A lower bound from overlapping impurity models for a 12-site piece of the triangular lattice in the Hubbard model

The sites, with one orbital each, lie on a triangular grid:

     1   2   3
   4       5   6   7
 8   9  10      11
      12

The 17 nearest-neighbour bonds are 1–2–3, 5–6–7, 8–9–10, 1–4, 2–5, 3–5, 3–6, 4–8, 4–9, 5–10, 6–11, 7–11, 9–12 and 10–12. The Hamiltonian is H = −t Σ hᵢⱼ + U Σ nᵢ↑nᵢ↓, where hᵢⱼ = Σσ (c†ᵢσ cⱼσ + h.c.) hops along a bond. Here t = 1 and U = 4, so energies are in units of t.

We bound E₀, the lowest energy of this finite lattice model with 12 electrons, by writing H as small impurity models plus free electrons.

Bounds are rounded outwards (lower ones down, upper ones up). Gaps and their percentages come from the printed numbers.

The one-electron levels are −3.075, −2.536, −1.625, −1.399, −0.306, 0.514, 0.735, 1, 1.311, 1.579, 1.609 and 2.194, so 12 free electrons close a shell below a gap of 0.221. The best determinant found, which breaks spin symmetry with |n↑ − n↓| up to 0.83, gives −6.274 and a Lanczos vector of spin 0 over 853,776 determinants gives E₀ ≤ −7.746. The difference, 1.472, serves as the correlation energy.

Let P be the spin-summed density matrix of free electrons at a temperature τ. For τ = 2, the best of seven tried for single sites, the chemical potential is 0.05 and the occupations, each rounded from its full value, are 1.65, 1.57, 1.40, 1.35, 1.09, 0.88, 0.83, 0.77, 0.69, 0.63 (×2) and 0.51. In P, site i is tied to just one other orbital, its bath fᵢ ∝ Σ Pᵢⱼcⱼ over j ≠ i. Since 4n↑n↓ = 2(n − 1)² + 2(n − 1), we take from H, for each site, the two-orbital piece 2(nᵢ − 1)² − vΣσ(c†ᵢσfᵢσ + h.c.) + a(nᵢ − 1) + b(Σσ f†ᵢσfᵢσ − 1), with fᵢ normalized. What remains has no interaction, and the lowest energies of all the parts add up to a lower bound, although the fᵢ overlap. A piece's lowest energy is taken over all electron numbers. Below, fᵢ is row i of 100P, rounded and without its smallest entries, for the first of the equivalent sites; v, a and b are tuned; and the slack is the piece's mean in the symmetry-averaged trial state less its bound.

sites | fᵢ ∝ | v | a | b | energy ≥ | slack
1 | 23c₂ + 23c₄ | 0.63 | −0.44 | −0.16 | −0.6144 | 0.159
2 | 23c₁ + 22c₃ + 22c₅ | 0.52 | −0.4 | −0.31 | −0.4433 | 0.160
3 | 22c₂ + 22c₅ + 22c₆ | 0.68 | −0.41 | −0.49 | −0.6926 | 0.119
4 | 23c₁ + 23c₈ + 22c₉ | 0.63 | −0.3 | −0.32 | −0.6087 | 0.164
5 | 22c₂ + 22c₃ + 22c₁₀ + 21c₆ | 0.6 | −0.35 | −0.4 | −0.5627 | 0.152
6 | 23c₇ + 23c₁₁ + 22c₃ + 21c₅ | 0.64 | −0.06 | −0.36 | −0.6310 | 0.208
7, 11 | 24c₁₁ + 23c₆ | 0.59 | −0.2 | −0.4 | −0.5496 | 0.102
8 | 23c₄ + 23c₉ | 0.76 | −0.44 | −0.58 | −0.8225 | 0.148
9 | 23c₈ + 23c₁₂ + 22c₄ + 22c₁₀ | 0.61 | 0.19 | −0.1 | −0.5835 | 0.211
10 | 23c₁₂ + 22c₅ + 22c₉ | 0.62 | −0.46 | −0.42 | −0.5997 | 0.146
12 | 23c₉ + 23c₁₀ | 0.69 | −0.41 | −0.49 | −0.7048 | 0.135

The 12 pieces add up to at least −7.3624. H's one-body matrix less theirs has eigenvalues e = 0.220, 0.304, 0.414, 0.491, 0.553, 0.557 (twice), 0.558, 0.669, 0.902, 1.129 and 1.555, and the remainder is Σ e(n − 1) over those orbitals. With 12 electrons Σ e(n − 1) is at least −2.832, so E₀ ≥ −2.832 − 7.3624 = −10.1944. The 12 pieces' slacks add up to 1.806, which is 74% of the 2.4484 between this and the upper bound. The pieces take so much hopping that the gap at the Fermi level shrinks from 0.221 to almost nothing in the remainder.

With P unrounded, τ sets how far the baths reach. A piece can also be a bond with its baths (orthogonalized to it and each other), any one-body terms and tuned shares of U. Each bound is found and verified in about 0.3 s for sites and 2.1 s for bonds, and gaps are shares of the correlation energy.

τ | neighbours' share of Σ Pᵢⱼ², i ≠ j | E₀ ≥ from 12 sites | gap | E₀ ≥ from 17 bonds | gap
0.1 | 86% | −11.314 | 242% | −9.296 | 105%
0.2 | 88% | −10.931 | 216% | −9.230 | 101%
0.3 | 91% | −10.668 | 199% | −9.145 | 95%
0.5 | 94% | −10.348 | 177% | −9.006 | 86%
0.7 | 97% | −10.157 | 164% | −8.931 | 81%
1 | 99% | −10.020 | 154% | −8.890 | 78%
2 | 99.8% | −9.999 | 153% | −8.928 | 80%

Without baths, the bounds and gaps are −16.391 (587%) for sites, −14.475 (457%) for bonds, −10.452 (184%) for triples and −9.297 (105%) for connected sets of four. At best, −8.890 ≤ E₀ ≤ −7.746. At other U, the best of those temperatures give:

U | best determinant | E₀ ≤ | τ | E₀ ≥ from sites | gap | τ | E₀ ≥ from bonds | gap
0.5 | −15.3052 | −15.3523 | 0.1 | −15.6511 | 634% | 0.1 | −15.4234 | 151%
1 | −13.764 | −13.954 | 0.5 | −14.552 | 315% | 0.1 | −14.171 | 114%
2 | −10.826 | −11.468 | 1 | −12.661 | 186% | 0.5 | −12.057 | 92%
8 | −3.227 | −4.382 | 2 | −6.907 | 219% | 2 | −5.362 | 85%